A dilute three-dimensional Bose gas with one repulsive step

Spinless bosons fill space, with ħ = mass = 1 and a pair potential v(r) that is 4 up to r = 1 and 0 beyond. We bound the ground-state energy per particle, e, in the thermodynamic limit, at the densities n = 0.00001, n = 0.000005, n = 10⁻¹¹ and n = 10⁻¹⁴.

Bounds on e are rounded outwards (lower ones down, upper ones up), and the gaps between them come from the printed numbers. Each k² is rounded down.

Solve ∇²f = vf outwards, with sinh(κr)/r and cosh(κr)/r, κ = √v: κ = 2 gives f′/f = 1.0746 at r = 1. Matching 1 − a/r gives the scattering length a = 1.0746/2.0746 = 0.5180. Energies marked * are in units of the dilute limit, 2πna. The mean field would give e* ≤ 2.575.

Dyson's lemma. If −∇²f + vf = k²f has f > 0 and f′ ≥ 0 up to R, then integrating along rays in the other particles' Voronoi cells gives H ≥ k²X/2, where X counts the particles with a neighbour within R. The others form a packing, so their share is at most √2/(nR³) (Hales), and e ≥ k²(1 − share)/2.

From above, take such an f with f′(b) just above 0, scaled to 1 from b on. Its product over pairs has e = (n/2)∫g(v − ½∇²ln f) (Jackson–Feenberg). The bracket is nonnegative, and as f ≤ 1 the pair distribution obeys g ≤ f²/(1 − h)², with h = n∫(1 − f²). So e ≤ e₂/(1 − h)², where e₂ = (n/2)∫(f′² + vf²).

Quantity | n = 0.00001 | n = 0.000005 | n = 10⁻¹¹ | n = 10⁻¹⁴
na³ | 1.39×10⁻⁶ | 6.95×10⁻⁷ | 1.39×10⁻¹² | 1.39×10⁻¹⁵
R | 66 | 85 | 7000 | 70000
k² | 0.00000548 | 0.00000255 | 4.53×10⁻¹² | 4.53×10⁻¹⁵
packed share | 0.492 | 0.461 | 0.4123 | 0.4123
e* ≥ | 0.0427 | 0.0422 | 0.0408 | 0.0408
b | 20 | 30 | 2000 | 20000
h | 0.00529 | 0.00592 | 0.0000521 | 5.21×10⁻⁶
e₂* | 1.03189 | 1.0211 | 1.0003 | 1.0000
e* ≤ | 1.0429 | 1.0333 | 1.0005 | 1.0001

Cells (Lieb–Yngvason). In Neumann cells of side ℓ, keep a share η of the kinetic energy, with gap Δ = ηπ²/(2ℓ²), and turn the rest into UX, with U = (1 − η)k²/2. In the constant state |0⟩ of p particles, let q be the chance that a pair is within R, and q₀ ≤ 1 its value without walls. Then ⟨X⟩ ≥ x = p(q/q₀)(1 − (1 − q₀)^(p−1)), and counting pairs gives ⟨X²⟩/⟨X⟩ ≤ w = min(p, p(p − 1)q[2 + (p − 2)(4q₀ + (p − 3)q)]/x). Since X ≥ X|0⟩⟨0|X/⟨X⟩, the cell's energy Eₚ is at least the smaller root of E² − (Δ + Uw)E + ΔUx, and E₁ = 0. If Eₚ ≥ μp − c up to a p at which Eₚ ≥ μp, superadditivity extends that to all p, and e ≥ μ − c/(nℓ³). The tables show a few p, and their x, w and Eₚ* use unrounded inputs.

n = 0.00001: ℓ = 67, R = 22, k² = 0.000152 and η = 0.35 give Δ* = 11.8, U* = 1.52 and q = 0.09941. Take μ* = 0.3994.
p | 2 | 3 | 7 | 10
x | 0.1988 | 0.5523 | 2.901 | 5.123
w | 2.000 | 2.801 | 7.000 | 10.00
Eₚ* | 0.2441 | 0.6422 | 2.627 | 3.996
Eₚ* − μ*p | −0.5547 | −0.556 | −0.1688 | 0.002
The worst of all p ≤ 10 is p = 3, so e* ≥ 0.3994 − 0.556/3.00763, which certifies 0.214.

n = 0.000005: ℓ = 84, R = 27, k² = 0.0000817 and η = 0.3 give Δ* = 12.9, U* = 1.76 and q = 0.09411. Take μ* = 0.4338.
p | 2 | 6 | 10
x | 0.1882 | 2.140 | 5.008
w | 2.000 | 6.000 | 10.00
Eₚ* | 0.2641 | 2.293 | 4.344
Eₚ* − μ*p | −0.6035 | −0.3098 | 0.006
The worst of all p ≤ 10 is p = 2, so e* ≥ 0.4338 − 0.6035/2.96352, which certifies 0.230.

n = 10⁻¹¹: ℓ = 12000, R = 1400, k² = 5.66×10⁻¹⁰ and η = 0.13 give Δ* = 137, U* = 7.56 and q = 0.005813. Take μ* = 1.121.
p | 2 | 8 | 16 | 31 | 46
x | 0.01163 | 0.3191 | 1.332 | 4.915 | 10.43
w | 2.000 | 2.381 | 3.593 | 8.239 | 16.35
Eₚ* | 0.07923 | 2.163 | 8.888 | 30.10 | 51.71
Eₚ* − μ*p | −2.16277 | −6.805 | −9.048 | −4.651 | 0.144
The worst of all p ≤ 46 is p = 16, so e* ≥ 1.121 − 9.048/17.28, which certifies 0.597.

n = 10⁻¹⁴: ℓ = 150000, R = 12000, k² = 8.99×10⁻¹³ and η = 0.071 give Δ* = 478, U* = 12.8 and q = 0.001957. Take μ* = 1.487.
p | 2 | 17 | 34 | 75 | 116
x | 0.003914 | 0.5238 | 2.122 | 10.05 | 23.16
w | 2.000 | 2.581 | 4.362 | 13.95 | 31.77
Eₚ* | 0.04766 | 6.365 | 25.60 | 113.4 | 210.4
Eₚ* − μ*p | −2.92634 | −18.914 | −24.958 | 1.875 | 37.908
The worst of all p ≤ 116 is p = 34, so e* ≥ 1.487 − 24.958/33.75, which certifies 0.747.

Result | n = 0.00001 | n = 0.000005 | n = 10⁻¹¹ | n = 10⁻¹⁴
e* ≥, cells reoptimized for Temple's Ux(Δ − Uw)/(Δ − Ux) | 0.183 | 0.197 | 0.586 | 0.744
best gap/upper bound | 79% | 78% | 40% | 25%